A one-dimensional cluster A₂B₂ with contact forces

The real line holds two bosons A of mass 1 and two bosons B of mass 1. H = Σpᵢ²/2mᵢ + Σgᵢⱼδ(xᵢ − xⱼ) over six pairs (ħ = 1), where g(AA) = −4, g(AB) = −2 and g(BB) = −1. Is A₂B₂ stable, and where is the bottom E of its spectrum?

Decimal bounds, including those on the margin of stability, are rounded outwards (lower ones down, upper ones up). Percentages come from the printed bounds.

A pair of reduced mass μ has the cusp exp(−κ|x|), with κ = −μg: κ(AA) = 4 × 1/2 = 2, κ(AB) = 2 × 1/2 = 1 and κ(BB) = 1 × 1/2 = 1/2. So A₂ is bound at −½ × 2 × 4 = −4, AB is bound at −½ × 1 × 2 = −1 and B₂ is bound at −½ × 1/2 × 1 = −1/4.

Hall–Post: the internal kinetic energy is the sum of the pairs' relative ones with weights (mᵢ + mⱼ)/4, and each weight divides that pair's energy. That gives E ≥ −4/(1/2) − 4 × 1/(1/2) − (1/4)/(1/2) = −33/2 = −16.5000.

Barta: E is at least the least Hψ/ψ of any positive ψ. The product ψ of the six cusps cancels every δ, and decays in each gap at the rate a = Σκ of the pairs spanning it. With vᵢ = −∂ᵢ ln ψ/mᵢ, the four orderings up to reflection have
ordering | a | v | Hψ/ψ = −Σ½mv² | probability
AABB | 4, 4, 5/2 | −4, 0, 3/2, 5/2 | −8 − 9/8 − 25/8 = −49/4 | 90/259
ABAB | 4, 9/2, 5/2 | −4, −1/2, 2, 5/2 | −8 − 1/8 − 2 − 25/8 = −53/4 | 80/259
ABBA | 4, 9/2, 4 | −4, −1/2, 1/2, 4 | −8 − 1/8 − 1/8 − 8 = −65/4 | 25/259
BAAB | 5/2, 9/2, 5/2 | −5/2, −2, 2, 5/2 | −25/8 − 2 − 2 − 25/8 = −41/4 | 64/259
The least value, in ABBA, proves E ≥ −65/4 = −16.2500. The probabilities go as 1/Πa, halved for ABBA and BAAB with no separate mirror image, and averaging gives E ≤ −12899/1036 ≤ −12.4507.

The v need not be a gradient. Squaring ∂ᵢ + mᵢvᵢ proves E ≥ −max Σ½mv² whenever the separation speeds of two neighbours, before and after their exchange, add up to at least −2g: 8 for AA, 4 for AB and 2 for BB. The optimum rounds to this, with v reversed and negated in mirror images.
ordering | v | Σ½mv²
AABB | −4.04, −0.04, 1.53, 2.53 | 12.5325
ABAB | −3.77, −0.69, 1.74, 2.73 | 12.58475
ABBA | −3.51, −0.5, 0.5, 3.51 | 12.5701
BAAB | −2.92, −2, 2, 2.92 | 12.5264
In AABB, for instance, AA has 2 × 4 = 8, AB has 1.57 + 2.43 = 4 with ABAB and BB has 2 × 1 = 2. Hence E ≥ −12.58475.

For an upper bound, let the rate in a gap depend freely on the two groups that it separates: a = 3.9 for A–AB₂, 2.7 for B–A₂B, 4.1 for A₂–B₂ and 4.5 for AB–AB.
ordering | probability | v | Σ½mv² | contacts Σga
AABB | 0.3467 | −3.9, −0.2, 1.4, 2.7 | 12.25 | −15.6 − 8.2 − 2.7 = −26.5
ABAB | 0.3159 | −3.9, −0.6, 1.8, 2.7 | 13.05 | −7.8 − 9 − 5.4 = −22.2
ABBA | 0.1093 | −3.9, −0.6, 0.6, 3.9 | 15.57 | −7.8 − 4.5 − 7.8 = −20.1
BAAB | 0.2281 | −2.7, −1.8, 1.8, 2.7 | 10.53 | −5.4 − 18 − 5.4 = −28.8
The unrounded entries give E ≤ −12.4934, and sums of 3, 8 and 24 such functions, with identical particles told apart and then symmetrized, give −12.5031, −12.5158 and −12.5181 (0.88 s).

Against E ≤ −12.5181, relative gaps are 32% for Hall–Post, 30% for Barta and 0.28% for the unrounded v, whose bound is −12.5526 (10 ms). Uncertified, the optimum's multipliers (and the trial state) give probability 0.350 (0.350) to AABB, 0.320 (0.316) to ABAB and 0.206 (0.220) to BAAB, the trial state's three likeliest orderings, while ⟨δ⟩ is 2.43 (2.41) for AA, 1.75 (1.75) for AB and 1.39 (1.41) for BB.

The same bound on the fragments gives thresholds of at least −7.5327 for B + A₂B, −17/4 for A₂ + B₂, at least −2.8728 for A + AB₂ and −2 for AB + AB. So A₂B₂ is stable, by at least 4.9854, or about 40% of |E|.